Gap at charge neutrality in the continuum model of graphene twisted by 1.25°, with a sublattice mass

Write wave vectors in the basis of two unit moiré reciprocal vectors, the second 60° anticlockwise of the first, so that G has integer entries and K = (1/3, 1/3). In one valley and in meV, layer 1 has 375 σ·p + 30 σz with p = k + G + K, and layer 2 has 375 σ·p + 30 σz with p = k + G − K. Tunnelling from 2 to 1 is T = Σ (90 + 100 σ·n) exp(iq·r), over q = (−1/3, −1/3), (2/3, −1/3), (−1/3, 2/3), where n is q's direction turned anticlockwise by 90°. Number the bands in order as …, −1, 1, …, continuing from the bare cones. Bound Δ = min E₁(k) − max E₋₁(k).

Bounds, including those on ‖W‖ and |k| below, are rounded outwards (lower ones down, upper ones up). Percentages and bounds on Δ come from the printed numbers.

T is 90 times one sum of three phases on its diagonal, and 100 times two others off it, and the three sums' squared sizes add up to 9. So W, which is all of H but the kinetic term, has ‖W‖ ≤ 3√(90² + 100²) + 30 ≤ 434.

H has no lowest level, so a truncated matrix A gives no bound by itself. In the window |E| < 46, and for |k| ≤ 0.578, an omitted wave keeps a margin d = 375(|G ± K| − 0.578) − 434 − 46. If every d is positive, the omitted block of H − E has an inverse between ±1/d, even while W is being switched on. So by the Schur complement, with N states kept, bands −1 and 1 lie between levels N/2 and N/2 + 1 of A − R and the same levels of A + R, where R = Σ W|p⟩⟨p|W/d over the omitted states. A bound counts only if it falls inside the window. Where a coarse search puts the edges:

states | least d | E₋₁ at K, in A | certified | E₁ at K′, in A | certified
24 | 375(√(7/3) − 0.578) − 480 ≈ −124 | −11.90 | no bound | 11.90 | no bound
48 | 375(√(13/3) − 0.578) − 480 ≈ 84 | −10.54 | not both in the window | 10.54 | not both in the window
108 | 375(√(25/3) − 0.578) − 480 ≈ 386 | −10.28 | [−10.37, −10.18] | 10.28 | [10.18, 10.37]
168 | 375(√(37/3) − 0.578) − 480 ≈ 620 | −10.275 | [−10.277, −10.273] | 10.275 | [10.273, 10.277]

In A, E₋₁ is too low with 24 or 48 states, and E₁ is too high with 24 or 48 states. Threefold rotations leave 1/3 of the zone, a polygon with corners Γ = (0, 0), M′ = (1/2, −1/2), M = (0, 1/2), K′ = (2/3, −1/3) and K = (1/3, 1/3).

k | bare cones | E₋₁ | E₁
Γ | −217, 217 | [−39.9, −39.8] | [39.8, 39.9]
M′ | −108, 108 | [−13.8, −13.7] | [13.7, 13.8]
K | 0, 0 | [−10.3, −10.2] | [10.2, 10.3]
K′ | 0, 0 | [−10.3, −10.2] | [10.2, 10.3]

A is affine in k. On a triangle, the top Ritz value of A + R in the centre's states up to band −1 is convex, and so greatest at a corner. Six triangles give E₋₁ ≤ 10.6:

corners | top Ritz value there
Γ, M, K | 10.6, −3.4, 4.7
Γ, (1/3, −1/6), (1/6, 1/6) | −27.3, −2.1, −2.1
Γ, M′, K′ | 10.6, −3.4, 4.7
(1/6, 1/6), (1/3, −1/6), K | −11.0, 3.4, 7.2
(1/3, −1/6), (1/2, 0), K | 1.0, −11.8, 9.4
(1/3, −1/6), K′, (1/2, 0) | −7.8, −1.9, −6.5

For E₁, add to A − R a large multiple of the projector on the centre's states up to band −1. By its rank, the least eigenvalue is still at most the level that bounds E₁. That is concave, and so least at a corner. Six triangles give E₁ ≥ −7.4:

corners | least eigenvalue there
Γ, M, K | −1.0, 5.7, −7.4
Γ, (1/3, −1/6), (1/6, 1/6) | 21.8, 3.8, 3.8
Γ, M′, K′ | −1.0, 5.7, −7.4
(1/6, 1/6), (1/3, −1/6), K | 9.8, −5.8, −4.8
(1/3, −1/6), (1/2, 0), K | −5.1, 11.6, −7.1
(1/3, −1/6), K′, (1/2, 0) | 5.3, 2.5, 5.7

Conversely, E₋₁ ≥ −10.2763 at K′ and E₁ ≤ 10.2763 there too, so Δ ≤ 20.5526. The slack is the distance to that, as a share of its size. Now bisect the worst cell repeatedly, each half keeping its parent's bound if that is better.

triangles | max E₋₁ ≤ | min E₁ ≥ | Δ ≥ | slack | time
6 + 6 | 10.6 | −7.4 | −18.0 | 188% | 0.6 s
24 + 24 | −3.3 | 3.8 | 7.1 | 65% | 2.6 s
100 + 100 | −9.7 | 9.7 | 19.4 | 5.6% | 11 s
400 + 400 | −10.2732 | 10.2732 | 20.5464 | 0.030% | 43 s

So 20.5464 ≤ Δ ≤ 20.5526 meV. The cells that could still hold the edges are too spread out to locate them.